Moment hierarchy for the spin-5/2 Heisenberg model on the rhombus-decorated triangular lattice

Spins 5/2 sit on the infinite triangular lattice with every bond replaced by two paths of two bonds. Its 2D cell has seven sites (A, B1 to B6), and B1(1,−1) is B1 shifted by (1,−1) cells. Each cell's twelve bonds are equivalent, with J = 1: A–B1, A–B1(1,−1), A–B2, A–B2(0,−1), A–B3, A–B3(−1,0), A–B4, A–B4(−1,1), A–B5, A–B5(0,1), A–B6, A–B6(1,0).
H = Σ J Sᵢ·Sⱼ counts each bond once, with ħ = 1. Bound the ground-state energy per site, e.

Bounds and proved ranges are rounded outwards (lower ends down, upper ends up), and a tiny safety margin can shift even round values. Gaps and percentages come from the printed numbers.

Let c be the mean of ⟨S·S⟩ over the bonds. Then e = (12/7)c. Squares give a first bound. Their four-spin terms cancel by S×S = iS, and an unbonded pair is given its extreme S·S.
Let S be A's spin, and L the sum over B1, B1(1,−1), B2, B2(0,−1), B3, B3(−1,0), B4, B4(−1,1), B5, B5(0,1), B6, B6(1,0). For U = −31S − 2.5 L + iS×L and V = 77.5 + S·L,
  0 ≤ U†·U + V² = 14415 + 366S·L + 15L².
On average S·L = 12c and L² ≤ 930, so 4392c ≥ −28365.
Multiplying by 3903/10000000 gives e ≥ −11.07086 + R, with the remainder R = 0.00009 c (rounded away from zero). Since c ≥ −35/4, R ≥ −0.00079. So e ≥ −11.0717.

Any state bounds e from above. These repeat a unit along the given cell vectors, perhaps with commuting or disjoint gates on top, so that interval arithmetic can evaluate them on the infinite lattice.
optimized unit | repeated by | e ≤
seven unentangled spins | (1,0) (0,1) | −10.7142
seven spins with 12 commuting gates exp(−iθSᶻSᶻ), one a bond, in local axes | (1,0) (0,1) | −11.0247
one 6-site and one 1-site cluster | (1,0) (0,1) | −10.8478
three 6-site and three 1-site clusters joined by three 2-site gates | (1,0) (1,−3) | −10.8754

The matrix ⟨P†Q⟩ over any list of operators is positive semidefinite in every state. A ground state averaged over symmetries keeps its energy, so entries can be equated under translations and 24 point operations, and many vanish or coincide by spin symmetries and time reversal. Optimizing over the remaining entries, or moments, is a semidefinite program, whose dual certificate is verified in interval arithmetic. Lists are centred on A and B1, with 1 included, and reach is the sum of an operator's sites' distances from the centre, in bonds. For example, with A, B1, B2 as sites 0 to 2, the matrix's real part, summed over components, includes
P \ Q | S₀ | S₁ | S₂ | iS₀×S₁ | iS₀×S₂
S₀ | 35/4 | c | c | −c | −c
S₁ | c | 35/4 | ⟨S₁·S₂⟩ | c | 0
S₂ | c | ⟨S₁·S₂⟩ | 35/4 | 0 | c
iS₀×S₁ | −c | c | 0 | 1225/16 − c − ⟨(S₀·S₁)²⟩ | (35/4)⟨S₁·S₂⟩ − Re⟨(S₀·S₁)(S₀·S₂)⟩
iS₀×S₂ | −c | 0 | c | (35/4)⟨S₁·S₂⟩ − Re⟨(S₀·S₁)(S₀·S₂)⟩ | 1225/16 − c − ⟨(S₀·S₂)²⟩

rung | operators added (how many at each centre) | moments | e ≥ | relative gap to −11.0247 | seconds
1 | Sᵢ to reach 1 (13+3) | 9 | −15.0001 | 36% | <0.1
2 | Sᵢ to reach 4 (79+92) | 85 | −15.0001 | 36% | 0.1
3 | Sᵢ·Sⱼ on bonds to reach 5 (84+44) | 175 | −15.0001 | 36% | 0.2
4 | Sᵢ×Sⱼ on bonds to reach 5 (84+44) | 336 | −11.3326 | 2.8% | 0.9
5 | rank-2 SᵢSⱼ on bonds to reach 5 (84+44) | 336 | −11.3325 | 2.8% | 1
6 | products of spins two steps apart to reach 2 (216+66) | 1282 | −11.0500 | 0.23% | 4
7 | Sᵢ to reach 5 (163+106); Sᵢ·Sⱼ on bonds to reach 11 (288+288); rank-2 SᵢSⱼ on bonds to reach 7 (120+120); three-spin products to reach 2 (264+4) | 4258 | −11.0491 | 0.22% | 65
Rank 2 is the symmetric traceless part of the tensor product, and pairs two steps apart get all three products. Three-spin products live on connected triples, as Sᵢ(Sⱼ·Sₖ) and Sᵢ·(Sⱼ×Sₖ). The levels of a twelve-arm star require 12c ≥ −77.5, but rungs 1, 2, 3, 4 and 5 have −105.001, −105.001, −105.001, −79.328 and −79.328. Rung 6 has −77.350.

Starting from rung 6's −11.0500, each group of operators is either dropped or extended by one shell, and the extensions' gains were used to choose rung 7:
operators | e ≥ if dropped | next reach (how many) | moments | e ≥ if extended
Sᵢ | −13.7960 | 5 (163+106) | 1324 | −11.0499
Sᵢ·Sⱼ on bonds | −11.3275 | 7 (120+120) | 1552 | −11.0499
Sᵢ×Sⱼ on bonds | −11.3562 | 7 (120+120) | 1818 | −11.0500
rank-2 SᵢSⱼ on bonds | −11.0500 | 7 (120+120) | 2088 | −11.0500
products of spins two steps apart | −11.3325 | not run | – | –
three-spin products | absent | 2 (264+4) | 1936 | −11.0492
Dropping Sᵢ costs most, 2.746 or 10854% of that rung's gap. Of the extensions that were run, that of three-spin products gains most, 0.0008 or 3.2% of that rung's gap. Adding Sᵢ×Sⱼ on bonds gained 3.6675 at first, but only 0.3062 of that is lost by dropping them now.

Rung 7 raises the −11.0717 worked out above to −11.0491, with a separate certificate that isn't printed. So −11.0491 ≤ e ≤ −11.0247, which is 0.3105 to 0.3349 below the unentangled state's −10.7142. Quantum Monte Carlo on 1008 sites at temperature 1/20 gives an uncertified −11.0485 ± 0.0017. Minimizing and maximizing a mean under rung 6 and e ≤ −11.0247 bounds it too.
symmetry-averaged mean | rung 7, uncertified | proved range
S·S on A–A(1,0) (2 steps) | 5.953 | 5.725 to 6.117
S·S on A–B1(1,0) (3 steps) | −6.051 | −6.210 to −5.856
S·S on A–B1(−1,0) (3 steps) | −6.042 | −6.185 to −5.856
S·S on A–A(1,1) (4 steps) | 5.890 | 5.471 to 6.190 (valid, but the solve stopped short)
S·S on A–A(2,0) (4 steps) | 5.886 | 5.394 to 6.212 (valid, but the solve stopped short)